A Delsarte–Yudin test of 3 mutually unbiased bases in dimension 8 as a ground state of 1/(r² + 2) on ℂP⁷

N = 24 pure states of a system with 8 levels act as classical particles. Unit vectors x and y have the distance r = √(1 − |⟨x,y⟩|²). The energy E sums 1/(r² + 2) over all 276 pairs, and E₀ is its minimum. The candidate is 3 of the 9 mutually unbiased bases that are known to exist here.

Bounds are rounded outwards (lower ones down, upper ones up). Unlike other decimals, differences from a bound (also as percentages) use its printed value.

A vector is orthogonal to the 7 others of its basis, and has squared overlap 1/8 with the 16 in other bases.

With t = |⟨x,y⟩|², a pair has f(t) = 1/(3 − t). The zonal polynomials of ℂP⁷ are P₁ = (8t − 1)/7, P₂ = (45t² − 18t + 1)/28, P₃ = (220t³ − 165t² + 30t − 1)/84, … Decimals are calculated from unrounded values, and then rounded.
t | partners n | f | P₁ | P₂ | P₃
0 | 7 | 1/3 | −1/7 | 1/28 | −1/84
1/8 | 16 | 8/23 | 0 | −5/256 | 11/1536
So E/N = ½ Σ n f = 545/138. The candidate's structure factors S_k = 1 + Σ n P_k are S₁ = 0, S₂ = 15/16, S₃ = 33/32, so it's a 1-design. Any configuration's S_k are sums of squares, and for h = Σ c_k P_k,
2E/N = 24c₀ − h(1) + Σ n (f − h) + Σ_(k≥1) c_k S_k.
A bound needs h ≤ f and c₁, c₂, … ≥ 0.

Interpolating f at its own 0, 1/8, 1/8 gives Newton coefficients 1/3, 8/69, 64/1587, and h = 4975/14283 + (294/2645) P₁ + (1792/71415) P₂. It proves E₀/N ≥ 3.93751, and misses the candidate by (c₂S₂)/2 ≈ 0.0118.

With S₁ = 0 the 23 partners have the mean t = 2/23, so Jensen's inequality suggests a tangent there. At t = 2/23, f = 23/67 and f′ = 529/4489, so the tangent is h = 12489/35912 + (3703/35912) P₁. The slack f − h = (529/4489)(t − 2/23)²/(3 − t) is nonnegative on [0, 1). Hence E₀/N ≥ (24c₀ − h(1))/2 = (24 × 12489/35912 − 2024/4489)/2, and
3.94776 ≤ E₀/N ≤ 3.94928.

These bounds differ by 0.00152, which is 2.7% of the 0.0570 saved over random positions. Of the slack, 68.7% comes from t = 0 and 31.3% from t = 1/8. The candidate is not a ground state: numerical descent reaches a verified E/N ≤ 3.94777, which is below the candidate's E/N by 0.00151, or 99% of the gap. So 3.94776 ≤ E₀/N ≤ 3.94777.